Local energies for the spin-1 XXZ model on a graph of five sites and eight bonds

The bonds ⟨ij⟩ are 1–2, 1–3, 2–3, 2–4, 2–5, 3–4, 3–5, 4–5. H = Σ J [Δ SᵢᶻSⱼᶻ − SᵢˣSⱼˣ − SᵢʸSⱼʸ], in the sector whose total Sᶻ is N below its maximum. Enclose the lowest eigenvalue E₀ for
  (a) N = 2; J = 2; Δ = 1/2
  (b) N = 2; J = 2; Δ = 0
  (c) N = 2; J = 2; Δ = 1

Bounds are rounded outwards (lower ones down, upper ones up). Percentages come from the rounded numbers as printed.

(a) Label each site by its number m of steps down from Sᶻ = 1, and write each coefficient as ψ times the root of the product of the binomial coefficients C(2, m). No off-diagonal element is positive, so by Perron–Frobenius some ground state is nonnegative and has every symmetry. Up to the site permutations (2 3) and (4 5), the amplitudes (with their weights) are ψ₁ on 20000 (1), ψ₂ on 11000 (8), ψ₃ on 10010 (8), ψ₄ on 02000 (2), ψ₅ on 01100 (4), ψ₆ on 01010 (16), ψ₇ on 00020 (2), ψ₈ on 00011 (4). The weight w counts the configurations that share an amplitude, times that product. H is symmetric for the squared norm Σ wψ², and ⟨H⟩ = Σ wψ(Hψ)/Σ wψ². On the amplitudes, H acts as
  (Hψ)₁ = 4ψ₁ − 8ψ₂
  (Hψ)₂ = −ψ₁ + ψ₂ − 4ψ₃ − ψ₄ − 2ψ₅
  (Hψ)₃ = −4ψ₂ + ψ₃ − 4ψ₆
  (Hψ)₄ = −4ψ₂ − 4ψ₅ − 8ψ₆
  (Hψ)₅ = −4ψ₂ − 2ψ₄ + ψ₅ − 8ψ₆
  (Hψ)₆ = −2ψ₃ − ψ₄ − 2ψ₅ − 2ψ₆ − ψ₇ − 2ψ₈
  (Hψ)₇ = −8ψ₆ + 2ψ₇ − 4ψ₈
  (Hψ)₈ = −8ψ₆ − 2ψ₇ + 3ψ₈
The row sums are −4, −7, −7, −16, −13, −10, −10, −7, so E₀ ≥ −16 (Gershgorin).

For any positive ψ, the lowest level is a weighted average of the entry-by-entry ratios Hψ/ψ, as the overlap of ψ with that nonnegative ground state shows. So the least ratio is a lower bound (Barta), while ⟨H⟩ is an upper bound. ψ = (2, 2, 2, 5, 4, 3, 3, 3) gives Hψ = (−8, −21, −18, −48, −38, −32, −30, −21), with ratios of about −4, −10.5, −9, −9.6, −9.5, −10.67, −10, −7. The least gives E₀ ≥ −32/3 ≥ −10.6667, and ⟨H⟩ = (−16 − 336 − 288 − 480 − 608 − 1536 − 180 − 252)/(4 + 32 + 32 + 50 + 64 + 144 + 18 + 36) = −924/95 ≤ −9.7263.

ψ = (5, 8, 8, 19, 15, 12, 12, 10) gives Hψ = (−44, −78, −72, −188, −151, −121, −112, −90), with ratios of about −8.8, −9.75, −9, −9.89, −10.07, −10.08, −9.33, −9. The least gives E₀ ≥ −121/12 ≥ −10.0834, and ⟨H⟩ = (−220 − 4992 − 4608 − 7144 − 9060 − 23232 − 2688 − 3600)/(25 + 512 + 512 + 722 + 900 + 2304 + 288 + 400) ≤ −9.8082.

Hence −10.0834 ≤ E₀ ≤ −9.8082, a gap of 2.8% of the trial energy's depth below the best unsymmetrized configuration (at 0). Numerically (uncertified) E₀ ≈ −9.8224, so the lower bound has 95% of the slack.

(b) Now
  (Hψ)₁ = −8ψ₂
  (Hψ)₂ = −ψ₁ − 2ψ₂ − 4ψ₃ − ψ₄ − 2ψ₅
  (Hψ)₃ = −4ψ₂ − 2ψ₃ − 4ψ₆
  (Hψ)₄ = −4ψ₂ − 4ψ₅ − 8ψ₆
  (Hψ)₅ = −4ψ₂ − 2ψ₄ − 8ψ₆
  (Hψ)₆ = −2ψ₃ − ψ₄ − 2ψ₅ − 4ψ₆ − ψ₇ − 2ψ₈
  (Hψ)₇ = −8ψ₆ − 4ψ₈
  (Hψ)₈ = −8ψ₆ − 2ψ₇
The row sums are −8, −10, −10, −16, −14, −12, −12, −10, so E₀ ≥ −16.

ψ = (2, 3, 3, 6, 5, 4, 4, 4) gives Hψ = (−24, −36, −34, −64, −56, −50, −48, −40), with ratios of about −12, −12, −11.33, −10.67, −11.2, −12.5, −12, −10. The least gives E₀ ≥ −25/2 = −12.5, and ⟨H⟩ = (−48 − 864 − 816 − 768 − 1120 − 3200 − 384 − 640)/(4 + 72 + 72 + 72 + 100 + 256 + 32 + 64) = −35/3 ≤ −11.6666.

ψ = (7, 10, 10, 19, 16, 14, 14, 12) gives Hψ = (−80, −118, −116, −216, −190, −165, −160, −140), with ratios of about −11.43, −11.8, −11.6, −11.37, −11.875, −11.79, −11.43, −11.67. The least gives E₀ ≥ −95/8 = −11.875, and ⟨H⟩ = (−560 − 9440 − 9280 − 8208 − 12160 − 36960 − 4480 − 6720)/(49 + 800 + 800 + 722 + 1024 + 3136 + 392 + 576) ≤ −11.7092.

Hence −11.875 ≤ E₀ ≤ −11.7092, a gap of 1.4% of the trial energy's depth below the best unsymmetrized configuration (at 0). Numerically E₀ ≈ −11.7110, so the lower bound has 99% of the slack.

(c) Now
  (Hψ)₁ = 8ψ₁ − 8ψ₂
  (Hψ)₂ = −ψ₁ + 4ψ₂ − 4ψ₃ − ψ₄ − 2ψ₅
  (Hψ)₃ = −4ψ₂ + 4ψ₃ − 4ψ₆
  (Hψ)₄ = −4ψ₂ − 4ψ₅ − 8ψ₆
  (Hψ)₅ = −4ψ₂ − 2ψ₄ + 2ψ₅ − 8ψ₆
  (Hψ)₆ = −2ψ₃ − ψ₄ − 2ψ₅ − ψ₇ − 2ψ₈
  (Hψ)₇ = −8ψ₆ + 4ψ₇ − 4ψ₈
  (Hψ)₈ = −8ψ₆ − 2ψ₇ + 6ψ₈
The row sums are 0, −4, −4, −16, −12, −8, −8, −4, so E₀ ≥ −16.

ψ = (1, 2, 2, 6, 4, 3, 3, 2) gives Hψ = (−8, −15, −12, −48, −36, −25, −20, −18), with ratios of about −8, −7.5, −6, −8, −9, −8.33, −6.67, −9. The least gives E₀ ≥ −9, and ⟨H⟩ = (−8 − 240 − 192 − 576 − 576 − 1200 − 120 − 144)/(1 + 32 + 32 + 72 + 64 + 144 + 18 + 16) = −3056/379 ≤ −8.0633.

ψ = (3, 6, 6, 19, 14, 10, 9, 7) gives Hψ = (−24, −50, −40, −160, −114, −82, −72, −56), with ratios of about −8, −8.33, −6.67, −8.42, −8.14, −8.2, −8, −8. The least gives E₀ ≥ −160/19 ≥ −8.4211, and ⟨H⟩ = (−72 − 2400 − 1920 − 6080 − 6384 − 13120 − 1296 − 1568)/(9 + 288 + 288 + 722 + 784 + 1600 + 162 + 196) ≤ −8.1106.

Hence −8.4211 ≤ E₀ ≤ −8.1106, a gap of 3.8% of the trial energy's depth below the best unsymmetrized configuration (at 0). Numerically E₀ ≈ −8.1255, so the lower bound has 95% of the slack.